Error bounds on the N–H midpoint density in cis-diazene

cis-Diazene, HNNH, is a chain H–N–N–H with dihedral angle τ (0° is cis), with its middle bond along z, lying in the yz plane when planar. It has N–H = 1.05 Å, N–N = 1.23 Å, ∠HNN = 113° and τ = 0°. Ĥ is the Coulomb Hamiltonian of 10 electrons (6 more are frozen) in 9 orbitals: 2b₂² 3a₁² 4a₁² 1b₁² 3b₂² of Hartree–Fock (RHF) in cc-pVDZ, and the 4 virtual combinations closest to the STO-3G space. Its rounded integrals define a finite-basis problem, not the continuum one. Energies are in mEh, with totals counted from E(RHF) = −109.997 Eh. The Fock levels are 2b₂ −916 (73% on N), 3a₁ −748 (70% on N), 4a₁ −570 (100% on N), 1b₁ −517 (100% on N), 3b₂ −399 (80% on N), 1a₂ 214 (100% on N), 5a₁ 457 (61% on H), 4b₂ 636 (52% on H) and 5b₂ 841 (99% on N). Percentages are uncertified weights of orbitals on sets of like atoms and, below, of vectors in excitations i → a of the RHF determinant (only the largest are listed).

ψ is the lowest of 1402 ¹A₁ states (in C₂v), and A is the N–H midpoint density, the density of all electrons halfway between those nuclei, averaged over the 2 such bonds (in a₀⁻³). Operators are projected on these states. Enclose ⟨A⟩ in ψ from the means E, a and standard deviations σ, Δ of Ĥ, A in trial states φ: Ritz vectors in the Hartree–Fock determinant's Krylov spaces. A sharp floor under the second level may be used. Bounds are rounded outwards. Widths are taken from the printed bounds; other table entries, intermediate steps and diagnostics use unrounded values.

As an exception, ratios quoted in the text come from the printed numbers. Bounds on sin θ are rounded up, and the worst-case cos θ down.

The one-electron matrix of A has the rounded eigenvalues 0 (×7), 0.0973, 0.1518, and the frozen electrons add 0.0507. Filling the unrounded ones from either end with 5 pairs gives A₋ = 0.05 ≤ A ≤ A₊ = 0.549. Shell by shell, RHF gives 0.05074 (frozen electrons) + 2×0.07871 (2b₂) + 2×0.06989 (3a₁) + 2×0.00002 (4a₁) + 2×0.02757 (3b₂) ≈ 0.4031. The determinant's Δ² = 2×0.0591² (2b₂ → 4b₂) + 2×0.0437² (3a₁ → 5a₁) + 2×0.0350² (3b₂ → 4b₂) + 2×0.00914² (2b₂ → 5b₂) + … ≈ 0.116², and its σ² = 437² is 16% 1b₁² → 1a₂², 12% 3a₁ 1b₁ → 1a₂ 5b₂ and 11% 4a₁ 1b₁ → 1a₂ 5b₂. The second ¹A₁ level (82% 3b₂² → 1a₂²), rounded down, is β = 306. A verified Cholesky factorization of Ĥ − β plus a rank-one term proves that only ψ lies below it (this step needs the whole matrix, and is not timed below).

Write ψ = φ cos θ + χ sin θ, with χ ⊥ φ. Any admixture of levels above β adds to the spread of φ's energy, so (Temple, Eckart) tan θ ≤ σ/(β − E), which for Krylov 2 is 180.2/(306 + 96.5): at worst, sin θ = 0.409 and cos θ = 0.9125. If B ⪰ 0 has mean b in φ, Cauchy–Schwarz gives ⟨B⟩ ≥ ⟨ψ|B|φ⟩²/b ≥ (b cos θ − Δ sin θ)²/b for a positive bracket (Weinhold). Here a = 0.4009 and Δ = 0.1063. For B = A − 0.05 the bracket is 0.3509×0.9125 − 0.1063×0.409 = 0.2767, so ⟨A⟩ ≥ 0.05 + 0.2767²/0.3509 ≈ 0.268. For B = 0.549 − A the bracket is 0.1481×0.9125 − 0.1063×0.409 = 0.0917, so ⟨A⟩ ≤ 0.549 − 0.0917²/0.1481 ≈ 0.493.

The same steps for each trial state, with the milliseconds taken to find it, give:
φ | dimension | ms | E | σ | a | Δ | sin θ ≤ | lower | upper
RHF | 1 | <0.1 | 0.0 | 437 | 0.4031 | 0.116 | 0.820 | 0.082 | A₊
Krylov 2 | 2 | 4 | −96.5 | 180 | 0.4009 | 0.106 | 0.409 | 0.268 | 0.493
Krylov 4 | 4 | 8 | −112.3 | 62.8 | 0.3997 | 0.104 | 0.149 | 0.361 | 0.433
Krylov 6 | 6 | 11 | −114.0 | 22.9 | 0.3992 | 0.105 | 0.0546 | 0.386 | 0.411
Krylov 8 | 8 | 15 | −114.2 | 6.62 | 0.3990 | 0.105 | 0.0158 | 0.3955 | 0.4024
Krylov 12 | 12 | 22 | −114.2 | 1.50 | 0.3989 | 0.105 | 0.00358 | 0.3981 | 0.3997
Krylov 16 | 16 | 30 | −114.2 | 0.155 | 0.39889 | 0.105 | 0.000369 | 0.39881 | 0.39897

The RHF value, 0.403113, is first excluded by Krylov 8, and Krylov 16 proves that correlation in this space lowers ⟨A⟩ by 0.00414 to 0.00431 a₀⁻³. The width at Krylov 16 is 3.8% of 0.00422, the distance from RHF's 0.40311 to the uncertified true 0.39889.

Diagonalization (uncertified) gives E₀ = −114.23 and ⟨A⟩ = 0.398890, and locates the slack. For some of the trial states, the table compares the bound on sin θ that an exact E₀ would allow with the true value, and then shows what the error χ is made of and how much it changes ⟨A⟩:
φ | E − E₀ | Eckart's √((E − E₀)/(β − E₀)) | true sin θ | χ | unsigned cosine of χ and (A − a)φ | linear term, sin 2θ ⟨χ, Aφ⟩ | ⟨A⟩ − a
Krylov 2 | 18 | 0.21 | 0.12 | 77% doubles | 0.066 | −0.0017 | −0.0020
Krylov 4 | 1.9 | 0.068 | 0.043 | 75% doubles | 0.079 | −0.00071 | −0.00078
Krylov 6 | 0.22 | 0.024 | 0.015 | 70% doubles | 0.11 | −0.00034 | −0.00035
Krylov 8 | 0.027 | 0.0080 | 0.0063 | 82% doubles | 0.070 | −9.2×10⁻⁵ | −9.5×10⁻⁵
Krylov 12 | 0.0013 | 0.0018 | 0.0013 | 86% doubles | 0.088 | 2.5×10⁻⁵ | 2.5×10⁻⁵

At Krylov 4, the bound on sin θ is 3.5 times the truth: it allows for an error only 420 above E₀, while the root-mean-square excitation is 1450. For Krylov 4, (A − a)φ is 91% singles and χ mainly doubles, and taking the two as parallel overstates the linear term 13-fold.

With Krylov 16's sin θ ≤ 0.000369, other observables are bounded too:
observable | range | RHF | a | Δ | lower | upper
spatial extent, Σr² over the 10 active electrons, about the centre of nuclear charge (in a₀²) | [31.1, 65] | 48.2795 | 48.3769 | 5.22 | 48.3730 | 48.3808
occupation of 1a₂, the number of electrons in that orbital | [0, 2] | 0 | 0.08598 | 0.388 | 0.08569 | 0.08628

Varying N–N, with new orbitals, Krylov 16 gives:
N–N | β − E | σ | sin θ ≤ | range | a | Δ | lower | upper
1.10 Å | 479 | 0.175 | 0.000367 | [0.041, 0.556] | 0.39565 | 0.110 | 0.39557 | 0.39574
1.23 Å | 420 | 0.155 | 0.000369 | [0.05, 0.549] | 0.39889 | 0.105 | 0.39881 | 0.39897
1.40 Å | 369 | 0.258 | 0.000700 | [0.064, 0.546] | 0.40177 | 0.101 | 0.40162 | 0.40191
1.50 Å | 348 | 0.293 | 0.000842 | [0.072, 0.545] | 0.40302 | 0.0997 | 0.40285 | 0.40320

So ⟨A⟩ rises at each step from 1.10 Å to 1.50 Å.